Lehmann's bounds on three ¹Σ⁺ levels of CHeH⁷⁺ (line with spacings R and 3R/2, R = 0.8 bohr)

Two electrons move in the continuum around fixed nuclei: He, C and H lie on a line in that order, with spacings R and 3R/2, where R = 0.8. In atomic units Ĥ = h₁ + h₂ + 1/r₁₂, with h = −∇²/2 − 2/r_He − 6/r_C − 1/r_H. Energies omit the nuclear repulsion, 12/0.8 + 6/1.2 + 2/2 = 21. The point group is C∞v, of whose rotations about the z axis only multiples of 45° are used to sort the states. In the sector ¹Σ⁺ (totally symmetric), the levels are E₀ ≤ E₁ ≤ …, with each multiplet counted once. Enclose the lowest few together.

Energy bounds are rounded outwards (lower ones and ρ down, upper ones up), and certified gaps are rounded up. Heights above E₀ and their percentages come from the printed bounds.

The states of h below −2.04 are counted by the eigenvalues above 1 of its Birman–Schwinger kernel. Expanding that in 1950 Sturmians, with a bound on the rest, shows that eigenvalue number 31 is at most 0.936, so there are only 30: 10×σ + 6×π + 3×δ + φ. Gaussian orbitals |i⟩ approximate those, and 6×σ + 3×π + δ more allow for correlation. Bounds on their residuals prove h ≥ Σ eᵢ|i⟩⟨i| − 2.04(1 − P), where P projects on all 44. These are the main ones used below, with their radius about the centre of charge, their mean inverse distance from each kind of centre (which shows where they sit) and their e:

orbital | √⟨r²⟩ | ⟨1/r_He⟩ | ⟨1/r_C⟩ | ⟨1/r_H⟩ | e
1σ | 0.292 | 1.27 | 5.99 | 0.83 | −21.353
2σ | 0.811 | 2.55 | 1.62 | 0.59 | −9.196
3σ | 0.991 | 0.76 | 1.58 | 1.26 | −7.155
4σ | 1.2 | 1.15 | 1.03 | 0.99 | −4.862
5σ | 1.6 | 1.00 | 0.93 | 0.68 | −4.245
6σ | 1.9 | 0.61 | 0.87 | 0.79 | −3.702
7σ | 2.0 | 0.73 | 0.64 | 0.79 | −2.862

Without repulsion a configuration has its bare energy, the sum of its e. A state with an electron outside P is only known to lie above −21.353 − 2.04 = −23.393, a ceiling on every bound from these orbitals. Bazley's projection restores part of the repulsion: by Cauchy–Schwarz, 1/r₁₂ is at least the operator that is (Q r₁₂ Q)⁻¹ on a set Q of configurations and 0 elsewhere, so that replacement lowers every level.

Alone in Q, a configuration is lifted by 1/⟨r₁₂⟩, which is less than its true ⟨1/r₁₂⟩, while the others stay at their bare energies. The lowest few are:

sector | configuration | bare | ⟨r₁₂⟩ | bare + 1/⟨r₁₂⟩ | ⟨1/r₁₂⟩
¹Σ⁺ | (1σ)² | −21.353 − 21.353 = −42.706 | 0.3655 | −39.97 | 3.74
¹Σ⁺ | 1σ 2σ | −21.353 − 9.196 = −30.549 | 0.8002 | −29.30 | 1.64
¹Σ⁺ | 1σ 3σ | −21.353 − 7.155 = −28.508 | 0.9282 | −27.43 | 1.50
¹Σ⁺ | 1σ 4σ | −21.353 − 4.862 = −26.215 | 1.185 | −25.37 | 1.03
¹Σ⁺ | 1σ 5σ | −21.353 − 4.245 = −25.598 | 1.534 | −24.95 | 0.948
¹Σ⁺ | 1σ 6σ | −21.353 − 3.702 = −25.055 | 1.786 | −24.50 | 0.825
¹Σ⁺ | 1σ 7σ | −21.353 − 2.862 = −24.215 | 1.872 | −23.68 | 0.644

That projection supplies a ρ ≤ Eₙ. Take the lowest n Ritz functions ψ of K correlated Gaussians, with upper bounds λ and residuals r = (Ĥ − λ)ψ. If their matrix of (Ĥ − x)(Ĥ − ρ) has k negative eigenvalues, then at least k levels lie between x and ρ, so Eₙ₋ₖ > x. That is Lehmann's bound. Even with half its kinetic energy, h is certified to stay above −42. So with T the electrons' kinetic energy and any s > 0, Ĥ + c ≥ (T + s)/2 for c = 84 + s/2. Dividing the product by Ĥ + c gives a weighted bound, in which (ρ + c)μ takes the place of ‖r‖² when x is near λ, for a certified μ ≥ 2⟨r|(T + s)⁻¹|r⟩. For comparison, "one by one" estimates the gap from applying that to single functions from the top down, each taking as its ρ the better of the result for the level above and Bazley's bound on it.

¹Σ⁺ has 16·17/2 (σ⊗σ) + 9·10/2 (π⊗π) + 4·5/2 (δ⊗δ) + 1·2/2 (φ⊗φ) = 192 configurations. With Q made from the lowest orbitals:

orbitals | size of Q | E₀ ≥ | E₁ ≥ | E₂ ≥ | E₃ ≥
1 | 1 | −39.970 | −30.549 | −28.508 | −26.215
2 | 3 | −39.931 | −29.269 | −28.508 | −26.215
4 | 4 | −39.923 | −29.267 | −28.508 | −26.215
5 | 7 | −39.864 | −29.265 | −27.384 | −26.215
8 | 13 | −39.857 | −29.257 | −27.379 | −25.598
12 | 25 | −39.828 | −29.202 | −27.319 | −25.361
18 | 47 | −39.822 | −29.198 | −27.318 | −25.332
30 | 83 | −39.808 | −29.183 | −27.302 | −25.331
37 | 134 | −39.755 | −29.111 | −27.271 | −25.301
44 | 192 | −39.398 | −29.038 | −27.162 | −25.274

Take n = 3, ρ = −25.274, s = 20 and c = 94. In brackets is each Ritz value's gap to its weighted lower bound, with both rounded outwards:

K | λ₀ | λ₁ | λ₂ | seconds
12 | −38.954 (2.243) | −28.718 (10.817) | −26.854 (9.517) | 0.6
24 | −39.090 (0.244) | −28.928 (2.007) | −27.050 (2.976) | 1.1
48 | −39.106 (0.050) | −28.974 (0.328) | −27.098 (0.517) | 3.3
96 | −39.1103 (0.0039) | −28.982 (0.029) | −27.103 (0.066) | 8.4
192 | −39.11064 (0.00046) | −28.9826 (0.0037) | −27.1046 (0.0065) | 25
384 | −39.110668 (0.000069) | −28.98274 (0.00050) | −27.1047 (0.0011) | 97

At K = 384, the certified gaps compare with the estimates from the matrix's diagonal alone:

level | ‖r‖²/(ρ − λ) | unweighted gap | μ(ρ + c)/(ρ − λ) | weighted gap | one by one
E₀ | 8.26/13.836668 ≈ 0.60 | 0.61 | 1.36×10⁻⁵·68.726/13.836668 ≈ 6.8×10⁻⁵ | 0.000069 | 8.7×10⁻⁵
E₁ | 5.92/3.70874 ≈ 1.6 | 1.9 | 2.64×10⁻⁵·68.726/3.70874 ≈ 0.00049 | 0.00050 | 0.00094
E₂ | 6.67/1.8307 ≈ 3.6 | 3.4 | 2.71×10⁻⁵·68.726/1.8307 ≈ 0.0010 | 0.0011 | 0.0010

level | leading configurations (uncertified) | best enclosure | height above E₀
E₀ | (1σ)² 99% | [−39.110737, −39.110668] | —
E₁ | 1σ 2σ 98% | [−28.98324, −28.98274] | [10.127428, 10.127997] (±0.0028%)
E₂ | 1σ 3σ 96% | [−27.1058, −27.1047] | [12.004868, 12.006037] (±0.0049%)